Which occupied and virtual blocks of T1 and T2 matter: 9 electrons in 8 orbitals of the radical [CH]=C=CB=O with its C3–B bond stretched to 1.75 Å

The radical C₃H₂BO (SMILES [CH]=C=CB=O, with its heavy atoms numbered from the left), with its C3–B bond stretched from 1.51 to 1.75 Å. Bond lengths in Å: B–O 1.20; C3–H7 1.08. We keep 9 electrons in 8 localized ROHF/6-31G orbitals of the doublet, and freeze the other 24. Filled in the mean field: 1 = σ(C3–H7), 2 = sp(O), 3 = σ(C3–B), 4 = π(B–O). Half filled: 5 = p(C1) − p(C3). Empty: 6 = π*(B–O), 7 = σ*(C3–B), 8 = σ*(C3–H7).

H = Σ h_pq E_pq + ½ Σ (pq|rs)(E_pq E_rs − δ_qr E_ps), where E_pq = a_p†a_q + b_p†b_q, and a and b annihilate up and down electrons. Our bounds are for this finite model, defined by these rounded integrals, with h_pq = h_qp, (pq|rs) = (qp|rs) = (rs|pq) and all others zero. Repulsion integrals under 12 were replaced by their mean field. All energies are in millihartree.
h11 = −3216, h22 = −3676, h33 = −3396, h44 = −3413, h55 = −2638, h66 = −2782, h77 = −2759, h88 = −2288, h12 = −2, h13 = −140, h17 = −67, h18 = −298, h23 = 22, h27 = 106, h37 = −114, h38 = −46, h45 = −60, h46 = 272, h56 = 71, h78 = −64
(11|11) = 687, (11|22) = 148, (11|33) = 385, (11|44) = 171, (11|55) = 416, (11|66) = 235, (11|77) = 403, (11|88) = 641, (22|22) = 873, (22|33) = 222, (22|44) = 626, (22|55) = 162, (22|66) = 418, (22|77) = 235, (22|88) = 145, (33|33) = 596, (33|44) = 273, (33|55) = 398, (33|66) = 381, (33|77) = 570, (33|88) = 382, (44|44) = 628, (44|55) = 187, (44|66) = 458, (44|77) = 285, (44|88) = 168, (55|55) = 433, (55|66) = 253, (55|77) = 404, (55|88) = 404, (66|66) = 465, (66|77) = 391, (66|88) = 230, (77|77) = 583, (77|88) = 402, (88|88) = 649
(13|13) = 17, (15|15) = 34, (17|17) = 20, (18|18) = 157, (24|24) = 64, (26|26) = 32, (35|35) = 36, (36|36) = 28, (37|37) = 140, (38|38) = 18, (46|46) = 116, (56|56) = 25, (57|57) = 21, (58|58) = 20, (67|67) = 33, (78|78) = 20
(11|13) = 18, (11|37) = 104, (11|38) = 29, (11|45) = −17, (11|46) = 25, (11|56) = 58, (22|18) = 12, (22|27) = −48, (22|37) = −41, (22|45) = 55, (22|46) = −184, (22|56) = −53, (33|13) = 18, (33|17) = 28, (33|18) = 88, (33|37) = 33, (33|45) = −22, (33|46) = 62, (44|17) = 12, (44|18) = 17, (44|27) = −29, (44|37) = −56, (44|45) = 46, (44|46) = −131, (44|56) = −54, (55|13) = 14, (55|18) = 87, (55|37) = 93, (55|45) = −18, (55|46) = 25, (55|56) = 53, (66|17) = 17, (66|18) = 34, (66|37) = −70, (66|56) = −39, (77|13) = 15, (77|17) = 22, (77|18) = 99, (77|37) = 39, (77|45) = −20, (77|46) = 61, (77|56) = 17, (88|18) = −18, (88|37) = 107, (88|38) = 23, (88|45) = −17, (88|46) = 24, (88|56) = 56
(13|17) = 15, (13|18) = 13, (13|37) = 12, (13|38) = 14, (13|78) = 13, (15|35) = 18, (15|58) = 22, (17|78) = 16, (18|37) = 44, (18|56) = 19, (24|26) = −41, (27|46) = 16, (34|36) = 12, (34|67) = −14, (35|57) = 20, (35|67) = 20, (36|47) = −12, (36|67) = −27, (37|46) = −20, (37|56) = 42, (38|78) = 17, (45|46) = −28, (47|67) = 12

We want the energy E of the lowest doublet to within 0.7, using only some blocks of the three-index conditions. A block takes each factor from one class of the mean field's orbitals: occupied (o), {1,2,3,4}; singly occupied (s), {5}; virtual (v), {6,7,8}. The variational 2-RDM (two-electron reduced density matrix) lower bound, or bootstrap, is a semidefinite program. Its unknowns are the one- and two-body moments (expectation values), and it minimizes ⟨H⟩ under conditions that the true state meets. The moments that it finds, the minimizer, need not be those of any state. They can be taken real, and averaged over spin rotations and the changes of orbitals' signs that leave H unchanged. For an open shell, averaging over rotations makes the program smaller but the bound weaker. We start with the sum rules ⟨N⟩ = 9, ⟨E_pq N⟩ = 9⟨E_pq⟩ and ⟨S²⟩ = ¾, and with ⟨O†O⟩ ≥ 0 for every O that removes two electrons (the P condition), adds two (Q) or moves one (G). At each step we try further conditions, shortlist them, and from that list keep the cheapest that meets the target, or else the cheapest that gains at least three quarters as much as the best. A new block can be a matrix of its own, or share one with other blocks, which adds the entries between them. If it joins the last matrix that we kept, we count only the rise in cost.

For orbital 1, say, α1 = a1†a1, β1 = b1†b1, α1′ = 1 − α1, n1 = E11, m1 = 2 − n1, q1 = n1 − 1, S1 is its spin, and z1, s1 and d1 project on zero, single and double occupation. A configuration lists the number of electrons in each orbital. The upper bound comes from a truncated configuration-interaction (CI) trial state, here multireference CISD (up to two electrons moved from 22221000, 22201200 or 22021020), at −17914.54. Its main configurations, with their weights rounded down, are 22221000 95.8%, 22201200 1.2%, 22021020 0.82%, 02221002 0.72%, 22120110 0.18%, 22121010 0.16%. We build several such states with the help of full CI, which is affordable here, and pick one with a small error. Full CI also guides the search, by showing how much is left to gain. Numbers are computed in floating point unless they are called proved. Proved bounds are rounded outwards. Unproved energies and gains can be off by 1 in their last digit, as we round them so that they add up. Working uses the printed numbers, an expectation value given without working uses the unrounded moments, and a 0 may be a small number rounded.

Step 1. P, Q and G give −17925.22, which leaves a gap of 10.68. We show a few of the moments, rounded, in units of 10⁻⁴. We mostly pick ones that differ a lot from the trial state's, or that a test below depends on.
moment | meaning | trial state | minimizer
m1n8 | holes in σ(C3–H7) times electrons in σ*(C3–H7) | 329 | 422
m3m4 | holes in σ(C3–B) times holes in π(B–O) | 18 | 209
m4n8 | holes in π(B–O) times electrons in σ*(C3–H7) | 5 | 173
n6n8 | electrons in π*(B–O) times electrons in σ*(C3–H7) | 7 | 184
E73 | an electron from σ(C3–B) to σ*(C3–B) | 41 | 46
E51E85 | electrons from σ(C3–H7) to orbital 5 and from orbital 5 to σ*(C3–H7) | −497 | −969
E73E65 | electrons from σ(C3–B) to σ*(C3–B) and from orbital 5 to π*(B–O) | −599 | −1018
Against the trial state, the minimizer changes the terms of H that move no electrons by +13.8. Among the others, it saves most on moving two electrons from σ(C3–B) and orbital 5 to π*(B–O) and σ*(C3–B) (−3.5), then an electron from σ(C3–B) to σ*(C3–B) (−2.9), then a pair from σ(C3–B) to σ*(C3–B) (−2.6).

To find the numbered tests, we scan thousands of simple three-index inequalities at the minimizer, and pick a few that it breaks, favouring short ones with a large estimated gain.

Erdahl's T1 condition is ⟨O†O + OO†⟩ ≥ 0 for any sum O of products of three annihilators. The three-body terms cancel.
(1) This tests the amplitude for moving an electron from σ(C3–H7) to σ*(C3–H7) with the T1 operators u = a1b5a8, v = a1b1a5 and w = a5a8b8, writing (u,v) for ⟨u†v + vu†⟩.
(u,u) = ⟨α1β5α8 + α1′β5′α8′⟩ = ⟨¼ m1 + ¼ n8 − ¼ m1q5 − ¼ m1n8 + ¼ q5n8 − ⅓ S1·S5 + ⅓ S1·S8 − ⅓ S5·S8⟩ = ¼(217) + ¼(214) − ¼(−1) − ¼(422) + ¼(2) − ⅓(−1) + ⅓(−4) − ⅓(1) ≈ 1.7
(v,v) = ⟨α1β1α5 + α1′β1′α5′⟩ = ⟨½ − ½ m1 + ½ q5 + z1 − ½ m1q5⟩ = 5000 − ½(217) + ½(38) + 105 − ½(−1) = 5016
(w,w) = ⟨α5α8β8 + α5′α8′β8′⟩ = ⟨½ − ½ q5 − ½ n8 + d8 + ½ q5n8⟩ = 5000 − ½(38) − ½(214) + 104 + ½(2) = 4979
(u,v) = ⟨a8†b5†b1a5⟩ = ⟨⅙ E81 + ⅙ E81q5 + ⅓ E51E85⟩ = ⅙(−6) + ⅙(−4) + ⅓(−969) ≈ −325
(u,w) = ⟨−a5†b8†b5a1⟩ = ⟨−⅙ E81 − ⅙ E81q5 − ⅓ E51E85⟩ = −⅙(−6) − ⅙(−4) − ⅓(−969) ≈ 325
(v,w) = ⟨a8†b8†b1a1⟩ = ⟨½ E81²⟩ = ½(−1846) = −923
For O = 20u + v − w, (O,O) = 400(1.7) + 5016 + 4979 + 40(−325) − 40(325) − 2(−923) = −13479, which is impossible. The trial state gives 2565.

T2 is like T1, but for products of a creator followed by two annihilators.
(2) This tests the amplitude for moving an electron from σ(C3–H7) to σ*(C3–H7) with the T2 operators u = a5†a1a8, v = b5†a1b1 and w = b5†a8b8.
(u,u) = ⟨α1α5′α8 + α1′α5α8′⟩ = ⟨¼ m1 + ¼ n8 + ¼ m1q5 − ¼ m1n8 − ¼ q5n8 − ⅓ S1·S5 + ⅓ S1·S8 − ⅓ S5·S8⟩ = ¼(217) + ¼(214) + ¼(−1) − ¼(422) − ¼(2) − ⅓(−1) + ⅓(−4) − ⅓(1) ≈ 0.2
(v,v) = ⟨α1β1β5′ + α1′β1′β5⟩ = ⟨½ − ½ m1 − ½ q5 + z1 + ½ m1q5⟩ = 5000 − ½(217) − ½(38) + 105 + ½(−1) = 4977
(w,w) = ⟨β5′α8β8 + β5α8′β8′⟩ = ⟨½ + ½ q5 − ½ n8 + d8 − ½ q5n8⟩ = 5000 + ½(38) − ½(214) + 104 − ½(2) = 5015
(u,v) = ⟨a8†b5†b1a5⟩ = ⟨⅙ E81 + ⅙ E81q5 + ⅓ E51E85⟩ = ⅙(−6) + ⅙(−4) + ⅓(−969) ≈ −325
(u,w) = ⟨−a5†b8†b5a1⟩ = ⟨−⅙ E81 − ⅙ E81q5 − ⅓ E51E85⟩ = −⅙(−6) − ⅙(−4) − ⅓(−969) ≈ 325
(v,w) = ⟨a8†b8†b1a1⟩ = ⟨½ E81²⟩ = ½(−1846) = −923
For O = 20u + v − w, (O,O) = 400(0.2) + 4977 + 5015 + 40(−325) − 40(325) − 2(−923) = −14082, which is impossible. The trial state gives 2562.

A condition's cost is its number of Lagrange multipliers: one for an equation or inequality, and r(r + 1)/2 for each spin block with r rows, which makes 6304 for P, Q and G. Its least eigenvalue is that of its matrix at the current minimizer, in the moments' units, with a row for each distinct product of operators. Its gain is the rise in the bound when we add it and solve again.
condition | cost | least eigenvalue | gain
T1 on ooo | 220 | 9646 | 0.00
T1 on oos | 157 | 4820 | 0.00
T1 on oov | 1347 | −25 | 0.86
T1 on oss | 10 | 12 | 0.00
T1 on osv | 378 | −39 | 0.15
T1 on ovv | 744 | −30 | 0.71
T1 on ssv | 6 | 15 | 0.00
T1 on svv | 51 | 4837 | 0.00
T1 on vvv | 37 | 9654 | 0.00
T2 on o†oo | 2380 | −2.7 | 0.00
T2 on o†os | 664 | −34 | 0.04
T2 on o†ov | 5832 | −30 | 1.05
T2 on o†ss | 10 | 18 | 0.00
T2 on o†sv | 378 | 4817 | 0.00
T2 on o†vv | 744 | 9635 | 0.00
T2 on s†oo | 157 | 4834 | 0.00
T2 on s†os | 46 | 4908 | 0.00
T2 on s†ov | 378 | −14 | 0.04
T2 on s†ss | 1 | 5019 | 0.00
T2 on s†sv | 27 | 4934 | 0.00
T2 on s†vv | 51 | 4858 | 0.00
T2 on v†oo | 1347 | 9628 | 0.00
T2 on v†os | 378 | 4811 | 0.00
T2 on v†ov | 3294 | −28 | 1.03
T2 on v†ss | 6 | 38 | 0.00
T2 on v†sv | 216 | −11 | 0.01
T2 on v†vv | 423 | −3.6 | 0.01
We keep T1 on oov, and the gap falls to 9.82.

Step 2.
moment | meaning | trial state | minimizer
z3 | σ(C3–B) empty | 89 | 143
m3m4 | holes in σ(C3–B) times holes in π(B–O) | 18 | 238
m3n6 | holes in σ(C3–B) times electrons in π*(B–O) | 47 | 253
E53E75 | electrons from σ(C3–B) to orbital 5 and from orbital 5 to σ*(C3–B) | −556 | −1127
E73E65 | electrons from σ(C3–B) to σ*(C3–B) and from orbital 5 to π*(B–O) | −599 | −1021

(3) This tests the amplitude for moving an electron from σ(C3–B) to σ*(C3–B) with the T1 operators u = a3b5a7, v = a3b3a5 and w = a5a7b7.
(u,u) = ⟨α3β5α7 + α3′β5′α7′⟩ = ⟨¼ m3 + ¼ n7 − ¼ m3q5 − ¼ m3n7 + ¼ q5n7 − ⅓ S3·S5 + ⅓ S3·S7 − ⅓ S5·S7⟩ = 4
(v,v) = ⟨α3β3α5 + α3′β3′α5′⟩ = ⟨½ − ½ m3 + ½ q5 + z3 − ½ m3q5⟩ = 4959
(w,w) = ⟨α5α7β7 + α5′α7′β7′⟩ = ⟨½ − ½ q5 − ½ n7 + d7 + ½ q5n7⟩ = 4978
(u,v) = ⟨a7†b5†b3a5⟩ = ⟨⅙ E73 + ⅙ E73q5 + ⅓ E53E75⟩ = −373
(u,w) = ⟨−a5†b7†b5a3⟩ = ⟨−⅙ E73 − ⅙ E73q5 − ⅓ E53E75⟩ = 373
(v,w) = ⟨a7†b7†b3a3⟩ = ⟨½ E73²⟩ = −996
For O = 15u + v − w, (O,O) = 225(4) + 4959 + 4978 + 30(−373) − 30(373) − 2(−996) = −9551, which is impossible. The trial state gives 4772.

(4) This tests the amplitude for moving an electron from σ(C3–B) to σ*(C3–B) with the T2 operators u = b3†a3a7, v = b4†a3a6 and w = b5†a3a5.
(u,u) = ⟨α3β3′α7 + α3′β3α7′⟩ = ⟨½ m3 − z3 + ⅔ S3·S7⟩ = −4, which is already impossible
(v,v) = ⟨α3β4′α6 + α3′β4α6′⟩ = ⟨½ m3 − ¼ m3m4 − ¼ m3n6 + ¼ m4n6 + ⅓ S3·S4 + ⅓ S3·S6 + ⅓ S4·S6⟩ = 207
(w,w) = ⟨α3α5β5′ + α3′α5′β5⟩ = ⟨½ s5 + ⅔ S3·S5⟩ = 4943
(u,v) = ⟨−a7†b4†b3a6⟩ = ⟨−⅓ E43E76 − ⅙ E73E46⟩ = −53
(u,w) = ⟨−a7†b5†b3a5⟩ = ⟨−⅙ E73 − ⅙ E73q5 − ⅓ E53E75⟩ = 373
(v,w) = ⟨−a6†b5†b4a5⟩ = ⟨−⅙ E64 − ⅙ E64q5 − ⅓ E54E65⟩ = −16
For O = 16u + 3v − w, (O,O) = 256(−4) + 9(207) + 4943 + 96(−53) − 32(373) − 6(−16) = −11146, which is impossible. The trial state gives 2610.

From here on we list a block on its own only if its least eigenvalue is negative, and among the six lowest for single blocks. We try only a few shared matrices: up to five that add a block to the last matrix that we kept and, from step 3, up to two that pair new blocks of the other type, T1 or T2. Where there are more to choose from, we compare their least eigenvalues, and favour low ones. We solve with 31 conditions, and list 11.
condition | cost | least eigenvalue | gain
T1 on osv | 378 | −40 | 0.24
T1 on ovv | 744 | −29 | 1.12
T2 on o†os | 664 | −33 | 0.09
T2 on o†ov | 5832 | −25 | 0.97
T2 on s†ov | 378 | −13 | 0.05
T2 on v†ov | 3294 | −12 | 0.31
T1 on oov and osv in one matrix | 1746 | −49 | 0.78
T1 on oov and ovv in one matrix | 2688 | −32 | 1.50
T1 on oov and ssv in one matrix | 150 | −10 | 0.09
T1 on oov and svv in one matrix | 537 | −24 | 0.37
T1 on oov and vvv in one matrix | 439 | −31 | 0.66
The last addition has raised the gain of T1 on ovv from 0.71 to 1.12. We keep T1 on oov and ovv in one matrix, and the gap falls to 8.32.

Step 3.
moment | meaning | trial state | minimizer
d7 | σ*(C3–B) doubly occupied | 87 | 127
m1n6 | holes in σ(C3–H7) times electrons in π*(B–O) | 7 | 164
m1n8 | holes in σ(C3–H7) times electrons in σ*(C3–H7) | 329 | 391
m3m4 | holes in σ(C3–B) times holes in π(B–O) | 18 | 208
E73 | an electron from σ(C3–B) to σ*(C3–B) | 41 | 27

(5) This tests the amplitude for moving an electron from σ(C3–B) to σ*(C3–B) with the T2 operators u = b7†a3a7, v = b6†a4a7 and w = b5†a5a7.
(u,u) = ⟨α3α7β7′ + α3′α7′β7⟩ = ⟨½ n7 − d7 + ⅔ S3·S7⟩ = ½(302) − 127 + ⅔(−22) ≈ 9.3
(v,v) = ⟨α4β6′α7 + α4′β6α7′⟩ = ⟨½ n7 + ¼ m4n6 − ¼ m4n7 − ¼ n6n7 + ⅓ S4·S6 + ⅓ S4·S7 + ⅓ S6·S7⟩ = ½(302) + ¼(704) − ¼(167) − ¼(200) + ⅓(−15) + ⅓(6) + ⅓(−12) ≈ 228
(w,w) = ⟨α5β5′α7 + α5′β5α7′⟩ = ⟨½ s5 + ⅔ S5·S7⟩ = ½(9887) + ⅔(−6) = 4939.5
(u,v) = ⟨−a4†b7†b6a3⟩ = ⟨−⅓ E43E76 − ⅙ E73E46⟩ = −⅓(171) − ⅙(−86) ≈ −43
(u,w) = ⟨−a5†b7†b5a3⟩ = ⟨−⅙ E73 − ⅙ E73q5 − ⅓ E53E75⟩ = −⅙(27) − ⅙(−27) − ⅓(−1187) ≈ 396
(v,w) = ⟨−a5†b6†b5a4⟩ = ⟨−⅙ E64 − ⅙ E64q5 − ⅓ E54E65⟩ = −⅙(519) − ⅙(−22) − ⅓(−368) ≈ 40
For O = 16u + 3v − w, (O,O) = 256(9.3) + 9(228) + 4939.5 + 96(−43) − 32(396) − 6(40) ≈ −7668, which is impossible. The trial state gives 3050.

(6) This tests the amplitude for moving an electron from σ(C3–H7) to σ*(C3–H7) with the T1 operators u = a1b5a8 and v = a5a8b8.
(u,u) = ⟨α1β5α8 + α1′β5′α8′⟩ = ⟨¼ m1 + ¼ n8 − ¼ m1q5 − ¼ m1n8 + ¼ q5n8 − ⅓ S1·S5 + ⅓ S1·S8 − ⅓ S5·S8⟩ = ¼(217) + ¼(206) − ¼(17) − ¼(391) + ¼(0) − ⅓(15) + ⅓(−11) − ⅓(18) ≈ −10.9, which is already impossible
(v,v) = ⟨α5α8β8 + α5′α8′β8′⟩ = ⟨½ − ½ q5 − ½ n8 + d8 + ½ q5n8⟩ = 5000 − ½(46) − ½(206) + 93 + ½(0) = 4967
(u,v) = ⟨−a5†b8†b5a1⟩ = ⟨−⅙ E81 − ⅙ E81q5 − ⅓ E51E85⟩ = −⅙(23) − ⅙(−4) − ⅓(−780) ≈ 257
For O = 17u − v, (O,O) = 289(−10.9) + 4967 − 34(257) ≈ −6921, which is impossible. The trial state gives 2390.

We solve with 32 conditions, and list 13.
condition | cost | least eigenvalue | gain
T1 on osv | 378 | −36 | 0.27
T2 on o†os | 664 | −33 | 0.07
T2 on o†ov | 5832 | −5.8 | 0.15
T2 on s†ov | 378 | −17 | 0.08
T2 on v†ov | 3294 | −6.1 | 0.11
T2 on v†sv | 216 | −17 | 0.03
T1 on oov, ovv and ooo in one matrix | 2020 | −25 | 0.72
T1 on oov, ovv and osv in one matrix | 2754 | −45 | 1.03
T1 on oov, ovv and ssv in one matrix | 258 | −10 | 0.10
T1 on oov, ovv and svv in one matrix | 897 | −21 | 0.32
T1 on oov, ovv and vvv in one matrix | 739 | −34 | 0.75
T2 on o†os and o†sv in one matrix | 2002 | −44 | 0.52
T2 on o†os and v†os in one matrix | 2002 | −43 | 0.49
The last addition has cut the gain of T2 on o†ov from 0.97 to 0.15. We keep T1 on oov, ovv and osv in one matrix, and the gap falls to 7.29.

Step 4.
moment | meaning | trial state | minimizer
m1n8 | holes in σ(C3–H7) times electrons in σ*(C3–H7) | 329 | 389
m3m4 | holes in σ(C3–B) times holes in π(B–O) | 18 | 195
m4n7 | holes in π(B–O) times electrons in σ*(C3–B) | 23 | 180
E73 | an electron from σ(C3–B) to σ*(C3–B) | 41 | 14
E51E85 | electrons from σ(C3–H7) to orbital 5 and from orbital 5 to σ*(C3–H7) | −497 | −896
Against the trial state, the minimizer changes the terms of H that move no electrons by +9.6. Among the others, it saves most on moving an electron from σ(C3–B) to σ*(C3–B) (−2.5), then two electrons from σ(C3–B) and orbital 5 to π*(B–O) and σ*(C3–B) (−2.2), then an electron from σ(C3–H7) to σ*(C3–H7) (−2.0).

T2′ extends T2 by letting each of its two squares add its own single annihilators, on any of the same orbitals, to O.
(7) This tests the amplitude for moving an electron from σ(C3–H7) to σ*(C3–H7) with the T2′ operators u = a1E15, v = E85a8 and w = E85a1.
(u,u) = ⟨m1 − z1 − 2 S1·S5⟩ = 212 − 95 − 2(1) = 115
(v,v) = ⟨n8 − d8 − 2 S5·S8⟩ = 207 − 92 − 2(0) = 115
(w,w) = ⟨1 − ½ m1 + q5 − ½ n8 − ½ m1q5 + ½ m1n8 − ½ q5n8 − 2 S5·S8⟩ = 10000 − ½(212) + 26 − ½(207) − ½(20) + ½(389) − ½(16) − 2(0) = 9993
(u,v) = ⟨−¼ m1n8 + S1·S8⟩ = −¼(389) + (−12) ≈ −109
(u,w) = ⟨½ E81m1 + E51E85⟩ = ½(−5) + (−896) = −898.5
(v,w) = ⟨½ E81 − ½ E81n8 + ½ E81q5⟩ = ½(48) − ½(−4) + ½(−8) = 22
For O = 15u + 11v + w, (O,O) = 225(115) + 121(115) + 9993 + 330(−109) + 30(−898.5) + 22(22) = −12658, which is impossible. The trial state gives 6983.

We solve with 31 conditions, and list 10.
condition | cost | least eigenvalue | gain
T2 on o†os | 664 | −0.91 | 0.00
T2 on o†ov | 5832 | −4.5 | 0.08
T2 on v†ov | 3294 | −4.3 | 0.05
T1 on oov, ovv, osv and ooo in one matrix | 2548 | −31 | 1.01
T1 on oov, ovv, osv and oos in one matrix | 2137 | −45 | 1.64
T1 on oov, ovv, osv and oss in one matrix | 442 | −15 | 0.07
T1 on oov, ovv, osv and svv in one matrix | 1149 | −35 | 1.48
T1 on oov, ovv, osv and vvv in one matrix | 943 | −38 | 0.94
T2 on o†os and o†sv in one matrix | 2002 | −34 | 0.57
T2 on o†os and v†os in one matrix | 2002 | −32 | 0.54
We keep T1 on oov, ovv, osv and svv in one matrix, and the gap falls to 5.81.

Step 5.
moment | meaning | trial state | minimizer
m3m4 | holes in σ(C3–B) times holes in π(B–O) | 18 | 181
m3n7 | holes in σ(C3–B) times electrons in σ*(C3–B) | 404 | 502
m4n7 | holes in π(B–O) times electrons in σ*(C3–B) | 23 | 166
E74² | a pair from π(B–O) to σ*(C3–B) | 16 | 426
E73E65 | electrons from σ(C3–B) to σ*(C3–B) and from orbital 5 to π*(B–O) | −599 | −879

(8) This tests the amplitude for moving a pair from π(B–O) to π*(B–O) with the T1 operators u = a3a7b7, v = a3a6b6 and w = a3a4b4.
(u,u) = ⟨α3α7β7 + α3′α7′β7′⟩ = ⟨½ m3 + d7 − ½ m3n7⟩ = ½(288) + 111 − ½(502) = 4
(v,v) = ⟨α3α6β6 + α3′α6′β6′⟩ = ⟨½ m3 + d6 − ½ m3n6⟩ = ½(288) + 158 − ½(187) = 208.5
(w,w) = ⟨α3α4β4 + α3′α4′β4′⟩ = ⟨1 − ½ m3 − m4 + z4 + ½ m3m4⟩ = 10000 − ½(288) − 363 + 162 + ½(181) = 9745.5
(u,v) = ⟨a7†b7†b6a6⟩ = ⟨½ E76²⟩ = ½(19) = 9.5
(u,w) = ⟨a7†b7†b4a4⟩ = ⟨½ E74²⟩ = ½(426) = 213
(v,w) = ⟨a6†b6†b4a4⟩ = ⟨½ E64²⟩ = ½(−2296) = −1148
For O = 16u − 6v − w, (O,O) = 256(4) + 36(208.5) + 9745.5 − 192(9.5) − 32(213) + 12(−1148) = −4140.5, which is impossible. The trial state gives 2747.

We solve with 30 conditions, and list 12.
condition | cost | least eigenvalue | gain
T2 on o†oo | 2380 | −1.2 | 0.00
T2 on o†os | 664 | −0.22 | 0.00
T2 on o†ov | 5832 | −2.8 | 0.03
T2 on s†ov | 378 | −1.1 | 0.01
T2 on v†ov | 3294 | −6.0 | 0.02
T1 on oov, ovv, osv, svv and ooo in one matrix | 2740 | −28 | 0.92
T1 on oov, ovv, osv, svv and oos in one matrix | 2299 | −30 | 1.17
T1 on oov, ovv, osv, svv and oss in one matrix | 478 | −29 | 0.35
T1 on oov, ovv, osv, svv and ssv in one matrix | 357 | −10 | 0.15
T1 on oov, ovv, osv, svv and vvv in one matrix | 1018 | −28 | 0.65
T2 on o†ov and s†os in one matrix | 6838 | −21 | 0.62
T2 on o†ov and v†oo in one matrix | 12651 | −20 | 0.38
We keep T1 on oov, ovv, osv, svv and oos in one matrix, and the gap falls to 4.64.

Step 6.
moment | meaning | trial state | minimizer
m3m4 | holes in σ(C3–B) times holes in π(B–O) | 18 | 155
n6n7 | electrons in π*(B–O) times electrons in σ*(C3–B) | 40 | 165
n6n8 | electrons in π*(B–O) times electrons in σ*(C3–H7) | 7 | 136
E63² | a pair from σ(C3–B) to π*(B–O) | −323 | −720
E73E65 | electrons from σ(C3–B) to σ*(C3–B) and from orbital 5 to π*(B–O) | −599 | −870

(9) This tests the amplitude for moving a pair from σ(C3–B) to π*(B–O) with the T2 operators u = b6†a3a7, v = b7†a3a6 and w = b3†a6a7.
(u,u) = ⟨α3β6′α7 + α3′β6α7′⟩ = ⟨½ n7 + ¼ m3n6 − ¼ m3n7 − ¼ n6n7 + ⅓ S3·S6 + ⅓ S3·S7 + ⅓ S6·S7⟩ = 7
(v,v) = ⟨α3α6β7′ + α3′α6′β7⟩ = ⟨½ n6 − ¼ m3n6 + ¼ m3n7 − ¼ n6n7 + ⅓ S3·S6 + ⅓ S3·S7 + ⅓ S6·S7⟩ = 210
(w,w) = ⟨β3′α6α7 + β3α6′α7′⟩ = ⟨1 − ½ m3 − ½ n6 − ½ n7 + ¼ m3n6 + ¼ m3n7 + ¼ n6n7 + ⅓ S3·S6 + ⅓ S3·S7 + ⅓ S6·S7⟩ = 9717
(u,v) = ⟨−a7†b7†b6a6⟩ = ⟨−½ E76²⟩ = −12
(u,w) = ⟨−a6†b6†b3a3⟩ = ⟨−½ E63²⟩ = 360
(v,w) = ⟨a7†b7†b3a3⟩ = ⟨½ E73²⟩ = −939
For O = 19u − 3v − w, (O,O) = 361(7) + 9(210) + 9717 − 114(−12) − 38(360) + 6(−939) = −3812, which is impossible. The trial state gives 5661.

We solve with 28 conditions, and list 11.
condition | cost | least eigenvalue | gain
T2 on o†oo | 2380 | −1.1 | 0.00
T2 on o†os | 664 | −0.07 | 0.00
T2 on o†ov | 5832 | −1.9 | 0.01
T2 on s†ov | 378 | −0.12 | 0.00
T2 on v†ov | 3294 | −2.3 | 0.00
T1 on oov, ovv, osv, svv, oos and ooo in one matrix | 3084 | −22 | 0.87
T1 on oov, ovv, osv, svv, oos and oss in one matrix | 542 | −19 | 0.21
T1 on oov, ovv, osv, svv, oos and ssv in one matrix | 405 | −15 | 0.19
T1 on oov, ovv, osv, svv, oos and vvv in one matrix | 1152 | −22 | 0.48
T2 on o†ov and v†oo in one matrix | 12651 | −13 | 0.19
T2 on o†vv and v†ov in one matrix | 7062 | −11 | 0.16
We keep T1 on oov, ovv, osv, svv, oos and ooo in one matrix, and the gap falls to 3.77.

Step 7.
moment | meaning | trial state | minimizer
q5 | excess electrons in orbital 5 | 0 | 29
m1n6 | holes in σ(C3–H7) times electrons in π*(B–O) | 7 | 105
n6n8 | electrons in π*(B–O) times electrons in σ*(C3–H7) | 7 | 104
E54E64 | electrons from π(B–O) to orbital 5 and from π(B–O) to π*(B–O) | 380 | 422
E73E65 | electrons from σ(C3–B) to σ*(C3–B) and from orbital 5 to π*(B–O) | −599 | −848
Against the trial state, the minimizer changes the terms of H that move no electrons by +6.5. Among the others, it saves most on moving two electrons from σ(C3–B) and orbital 5 to π*(B–O) and σ*(C3–B) (−2.1), then an electron from σ(C3–B) to σ*(C3–B) (−1.1), then a pair from σ(C3–H7) to σ*(C3–H7) (−0.6).

(10) This tests the amplitude for moving two electrons from π(B–O) to orbital 5 and π*(B–O) with the T1 operators u = a5b5a6, v = a4a5b6 and w = a4b4a5.
(u,u) = ⟨α5β5α6 + α5′β5′α6′⟩ = ⟨½ − ½ q5 − ½ s5 + ½ q5n6⟩ = 3
(v,v) = ⟨α4α5β6 + α4′α5′β6′⟩ = ⟨¼ m4 + ¼ n6 − ¼ m4q5 − ¼ m4n6 + ¼ q5n6 + ⅓ S4·S5 − ⅓ S4·S6 − ⅓ S5·S6⟩ = 16
(w,w) = ⟨α4β4α5 + α4′β4′α5′⟩ = ⟨½ − ½ m4 + ½ q5 + z4 − ½ m4q5⟩ = 4975
(u,v) = ⟨a6†b5†b6a4⟩ = ⟨⅙ E54n6 + ⅓ E64E56⟩ = 1
(u,w) = ⟨−a6†b5†b4a4⟩ = ⟨−½ E54E64⟩ = −211
(v,w) = ⟨b6†b4α4′ − b6†b4α5⟩ = ⟨−⅓ E64 + ½ E64m4 − ⅓ E64q5 − ⅙ E54E65⟩ = −163
For O = 18u + 6v + w, (O,O) = 324(3) + 36(16) + 4975 + 216(1) + 36(−211) + 12(−163) = −2813, which is impossible. The trial state gives 3323.

We solve with 26 conditions, and list 8.
condition | cost | least eigenvalue | gain
T2 on o†oo | 2380 | −0.60 | 0.00
T2 on o†ov | 5832 | −1.8 | 0.00
T2 on s†ov | 378 | −0.55 | 0.00
T1 on oov, ovv, osv, svv, oos, ooo and oss in one matrix | 622 | −8.3 | 0.07
T1 on oov, ovv, osv, svv, oos, ooo and ssv in one matrix | 465 | −14 | 0.14
T1 on oov, ovv, osv, svv, oos, ooo and vvv in one matrix | 1316 | −9.3 | 0.15
T2 on o†ov and s†os in one matrix | 6838 | −5.2 | 0.04
T2 on o†oo and v†ov in one matrix | 11146 | −3.2 | 0.01
We keep T1 on oov, ovv, osv, svv, oos, ooo and ssv in one matrix, and the gap falls to 3.63.

We stop here, at our limit of seven steps.

These seven additions cost 13786, and fall short of the target. For comparison, P, Q and G would leave 3.26 with all of T1 at a cost of 15792, or 0.59 with all of T2′ at a cost of 164856.

For the member of the multiplet with Sz = S, which S₊ annihilates, instead of the average over rotations, P, Q and G alone would cost 18200 and leave an energy gap of 5.39.

For the conditions that we kept, the Lagrange multipliers write H as a constant plus terms with nonnegative expectation values (a sum-of-squares certificate, too long to print). Rounding them and the trial state, checking in exact arithmetic and rounding the result outwards proves −17918.17 ≤ E ≤ −17914.53.
Evaluating the certificate in the trial state shows where the remaining gap is, rounded so as to add up: 0.04 in P, 0.51 in Q, 1.30 in G and 1.78 in T1 on oov, ovv, osv, svv, oos, ooo and ssv in one matrix. Full CI gives −17914.81, so 0.27 of the gap is the trial state's own error.